The monomer–dimer gas on the square lattice with two types of bond

The infinite square lattice has sites A, B, C and D in each cell (r₁,r₂). With a bare letter meaning cell 0, the bonds of type 1 are the translates of A–B, A–C, B–D and C–D; those of type 2 are the translates of A–B(−1,0), A–C(0,−1), B–D(0,−1) and C–D(−1,0). Dimers cover bonds, no two sharing a site, with activity z on type 1 and 2z on type 2, where z = 1. Bound the pressure p = lim (ln Z)/N per site.

Bounds are rounded outwards (lower ones down, upper ones up). Gaps and percentages come from the printed numbers.

By Heilmann–Lieb the matching polynomial's roots are real, with squares x ≤ 4×5 = 20, as a path continues along bonds of total weight at most 5. So p is the mean of g(x) = ½ ln(1 + x), whose derivatives alternate in sign. By Godsil, ⟨xᵏ⟩ counts closed walks of length 2k on the tree of self-avoiding paths, each outward step weighted by its activity over z.

From any site, the paths of 1, 2, … steps weigh 6, 26, 114, 448, 1848, and the closed walks of 2, 4, … steps 6, 6² + 2×5 + 2×2×4 = 62, 6³ + 2×6×26 + 2×5² + 2×2×4² + 114 = 756, then 9972 and 137736.
With four rings of 4 bonds per cell, of total weight 25, the mean first departs from that on the tree of all non-reversing paths at k = 4: 10022 − 8×25/4 = 9972.

For k = 0, 1, …, the moments mₖ = ⟨xᵏ⟩ begin 1, 6, 62, 756, 9972, 137736, 1961048, 28527792. The means of (20 − x)xᵏ begin 14, 58, 484, 5148, 61704, 793672.

A Gauss, Radau or Lobatto rule replaces the spectrum by a few weighted nodes with the same moments up to order K, fixing none, one or both ends of x's range as nodes. The others are the roots of a polynomial that is orthogonal under the weight which vanishes at those ends. The rule integrates a Hermite interpolant of g, whose remainder has one sign, so rules with a node at 0 give lower bounds and the others upper bounds.
K = 1: Lobatto gives (7/10) g(0) + (3/10) g(20), so p ≥ 0.456.
   Gauss gives g(6), so p ≤ 0.973.
K = 2: Radau gives (13/31) g(0) + (18/31) g(31/3), so p ≥ 0.704.
   Radau gives (98/111) g(29/7) + (13/111) g(20) ≈ 0.7229 + 0.1783, so p ≤ 0.902.
K = 3: Lobatto gives (853/2420) g(0) + 0.5963 g(242/29) + (173/3380) g(20) ≈ 0 + 0.666 + 0.078, so p ≥ 0.744.
   Gauss, from the roots of 13x² − 192x + 346, gives 0.6310 g((96 − √4718)/13) + 0.36897 g((96 + √4718)/13) ≈ 0.3571 + 0.4824, so p ≤ 0.840.
K = 4: Radau, from the roots of 173x² − 3240x + 11682, gives 0.2541 g(0) + 0.48266 g(4.874) + 0.26328 g(13.85) ≈ 0 + 0.427 + 0.355, so p ≥ 0.782.
   Radau, from the roots of 853x² − 11000x + 16082, gives 0.5669 g(1.681) + 0.4115 g(11.21) + 0.02162 g(20) ≈ 0.280 + 0.515 + 0.033, so p ≤ 0.828.
K = 5: Lobatto, from the roots of 8041x² − 135900x + 420354, gives 0.22536 g(0) + 0.4576 g(4.076) + 0.30754 g(12.825) + 0.0095412 g(20) ≈ 0 + 0.3717 + 0.4039 + 0.0145, so p ≥ 0.790.
   Gauss, from the roots of 371x³ − 8595x² + 49374x − 43830, gives 0.4473 g(1.082) + 0.3585 g(7.472) + 0.1942 g(14.61) ≈ 0.164 + 0.383 + 0.267, so p ≤ 0.814.
K = 6: Radau, from the roots of 21915x³ − 593098x² + 4515750x − 8355132, gives 0.17534 g(0) + 0.38619 g(2.731) + 0.28633 g(9.266) + 0.15214 g(15.07) ≈ 0 + 0.254 + 0.333 + 0.211, so p ≥ 0.798.
   Radau, from the roots of 236825x³ − 5065522x² + 26088050x − 20040668, gives 0.4118 g(0.9282) + 0.3518 g(6.556) + 0.2324 g(13.90) + 0.003958 g(20) ≈ 0.135 + 0.356 + 0.314 + 0.006, so p ≤ 0.811.

Gaps are relative to the last row's midpoint, p ≈ 0.805, and some odd K are skipped.
K | p ≥ | p ≤ | gap/p
6 | 0.798 | 0.811 | 1.6%
7 | 0.8007 | 0.8074 | 0.83%
8 | 0.8030 | 0.8067 | 0.46%
10 | 0.8042 | 0.8054 | 0.15%
12 | 0.80462 | 0.80498 | 0.045%
14 | 0.80474 | 0.80486 | 0.015%
These rules and 14 exact moments took 0.3 s. The Mayer series begins 3 − 31/2 + 126 − 2493/2 ≈ −1133, with growing terms. At K = 8, knowing only x ≤ 40 gives p ≤ 0.8071, and having no ceiling p ≤ 0.8074, which multiply the gap by 1.1 and 1.2.

The covered share of the sites is ρ = ⟨zx/(1 + zx)⟩. Its derivatives in x alternate too, and the rules without the top node are Padé approximants. These are the first few.
ρ ≤ 6z/(1 + 6z) ≤ 0.8572
ρ ≥ 18z/(3 + 31z) ≥ 0.5294
ρ ≤ (78z + 346z²)/(13 + 192z + 346z²) ≤ 0.7696
ρ ≥ (1038z + 8714z²)/(173 + 3240z + 11682z²) ≥ 0.6460
ρ ≤ (2226z + 28568z² + 43830z³)/(371 + 8595z + 49374z² + 43830z³) ≤ 0.7304
K = 14 gives 0.70437 ≤ ρ ≤ 0.70518. The Bethe approximation, which ignores rings, gives p ≈ 0.8008, and that lies 0.49% of p below the lower bound.